Ground-state bootstrap of a chain of quartic oscillators

On the whole of ℝ³, with ħ = 1, H = 0.5p_x² + p_y² + 0.5p_z² + V and
  V = 0.5(x⁴ + y⁴ + z⁴) + 2(x²y² + y²z²).
Bound the ground energy E₀ on both sides.

Bounds, including derived ones, are rounded outwards (lower ones down, upper ones up). Widths, growth factors and percentages come from the printed numbers, and keep two significant digits.

Expanded, V = 0.5x⁴ + 2x²y² + 0.5y⁴ + 2y²z² + 0.5z⁴. The ground state is invariant under z → −z, y → −y, x → −x and (x, z) → (z, x). The partial derivatives of V are
  V_x = 2x³ + 4xy²
  V_y = 4x²y + 2y³ + 4yz²
  V_z = 4y²z + 2z³
Stationarity, ⟨[H, O]⟩ = 0, gives
  O = xp_x: ⟨p_x²⟩ = 2⟨x⁴⟩ + 4⟨x²y²⟩
  O = yp_y: ⟨p_y²⟩ = 2⟨x²y²⟩ + ⟨y⁴⟩ + 2⟨y²z²⟩
So E₀ = ⟨ε⟩, with ε = 1.5x⁴ + 6x²y² + 1.5y⁴ + 6y²z² + 1.5z⁴.

Every state has ⟨O†O⟩ ≥ 0, and the ground state also has ⟨O†[H, O]⟩ ≥ 0, as O cannot lower its energy. For O = ∂_x + W, with a polynomial W, these are ⟨P⟩ ≥ 0 and ⟨N⟩ ≥ 0, where
  P = xV_x + W² − W_x, N = ½V_xx − 2WV_x + 0.5W_x² + W_y² + 0.5W_z², and likewise in the other variables, with their own ⟨p²⟩ from above as the first term of P.

From below:
  O = ∂_x + 1.2x: P₁ = 2x⁴ + 4x²y² + 1.44x² − 1.2
  O = ∂_y + y: P₂ = 2x²y² + y⁴ + 2y²z² + y² − 1
  O = ∂_z + 1.2z: P₃ = 4y²z² + 2z⁴ + 1.44z² − 1.2
  ε − 0.5P₁ − P₂ − 0.5P₃ = 0.5x⁴ + 2x²y² + 0.5y⁴ + 2y²z² + 0.5z⁴ − 0.72x² − y² − 0.72z² + 2.2
This equals 1.66 + 1.3x²y² + 1.3y²z² + vᵀGv, where the positive pivots of G's Gaussian elimination show that it is a sum of squares:
  v = (z², y², x², 1), G = [0.5, 0.35, 0, −0.36; 0.35, 0.5, 0.35, −0.5; 0, 0.35, 0.5, −0.36; −0.36, −0.5, −0.36, 0.54], pivots ≈ 0.50, 0.26, 0.020, 0.020
Hence E₀ ≥ 1.66.

From above:
  O = ∂_x + 2.5x: N₄ = −10x⁴ − 20x²y² + 3x² + 2y² + 3.125
  O = ∂_y + 2.1y: N₅ = −16.8x²y² − 8.4y⁴ − 16.8y²z² + 2x² + 3y² + 2z² + 4.41
  O = ∂_z + 2.5z: N₆ = −20y²z² − 10z⁴ + 2y² + 3z² + 3.125
  −ε − 0.2N₄ − 0.24N₅ − 0.2N₆ = 0.5x⁴ + 2.032x²y² + 0.516y⁴ + 2.032y²z² + 0.5z⁴ − 1.08x² − 1.52y² − 1.08z² − 2.3084
This equals −3.5 + 1.33x²y² + 1.33y²z² + vᵀGv:
  v = (z², y², x², 1), G = [0.5, 0.351, 0, −0.54; 0.351, 0.516, 0.351, −0.76; 0, 0.351, 0.5, −0.54; −0.54, −0.76, −0.54, 1.1916], pivots ≈ 0.50, 0.27, 0.043, 0.025
Hence E₀ ≤ 3.5.

Give weight 1 to x, y and z and weight 2 to each momentum. Both conditions, for all O up to a total weight, and stationarity, for products of two such O, form a semidefinite program in the moments. Its least and greatest ⟨H⟩ bound E₀, and its duals are checked exactly. The width between the bounds is relative to the zero-point energy, E₀ − min V ≈ 2.38.

constraints | free moments | lower | upper | width | seconds
⟨V⟩ with position moments only | 6 | 0 | none | — | 0.03
weight 2, without ⟨O†[H, O]⟩ ≥ 0 | 6 | 1.69 | none | — | 0.04
weight 2 (13 operators) | 6 | 1.69 | 3.46 | 0.74 | 0.07
weight 3 (32 operators) | 14 | 2.3745 | 2.444 | 0.029 | 0.2
weight 4 (71 operators) | 27 | 2.379770 | 2.38066 | 3.7×10⁻⁴ | 0.3
weight 5 (140 operators) | 49 | 2.37980957 | 2.3798115 | 8.1×10⁻⁷ | 1
weight 6 (259 operators) | 81 | 2.37980979 | 2.37980982 | 1.3×10⁻⁸ | 5

Trial states give E₀ ≤ 2.403 (Hartree product) and E₀ ≤ 2.37980981 (24 oscillator states a variable). The bootstrap's upper bound passes the first at weight 4.

With constraints left out at weight 4, each bound's distance from the opposite end of the best interval, [2.37980979, 2.37980981], grows by the factor in brackets:

restriction | lower | upper
no O above weight 2 mixes variables | 2.353 (×670) | 2.51 (×150)
no O above weight 2 mixes three variables | 2.379750 (×1.5) | 2.3815 (×2.0)
⟨O†O⟩ only without momenta | 2.00 (×9500) | 2.54 (×190)
⟨O†[H, O]⟩ ≥ 0 only to weight 3, stationarity kept | 2.3745 (×130) | 2.444 (×75)
no O of weight 4 acts on x or z | 2.3761 (×93) | 2.437 (×67)

The same constraints bound other means. The further columns are uncertified.

mean of | certified at weight 4 | a loose optimum at weight 2, without ⟨O†[H, O]⟩ ≥ 0 | Hartree product state
x² | [0.29445, 0.29503] | 0.41 | 0.29
y² | [0.35171, 0.35262] | 0.49 | 0.34
x²y² | [0.09245, 0.09284] | 0 within 10⁻⁴ | 0.100
x²z² | [0.08753, 0.08832] | 0.31 | 0.084
x⁴ | [0.24507, 0.24583] | 0.31 | 0.24
p_x² | [0.86119, 0.86182] | 0.61 | 0.87

The covariance of x² and y² is in [−0.01159, −0.01072], so they are anticorrelated. O = x − 0.05x³ − 0.05xy² + 0.01xz² has zero mean, ⟨O[H, O]⟩ ≤ 0.4459 and ⟨O²⟩ ≥ 0.2636, so E₁ − E₀ ≤ 1.692 (diagonalization gives 1.687). A Gaussian with variances 0.29, 0.34 and 0.29 gives E₀ ≤ 2.4175, above the best upper bound by 1.6% of the zero-point energy.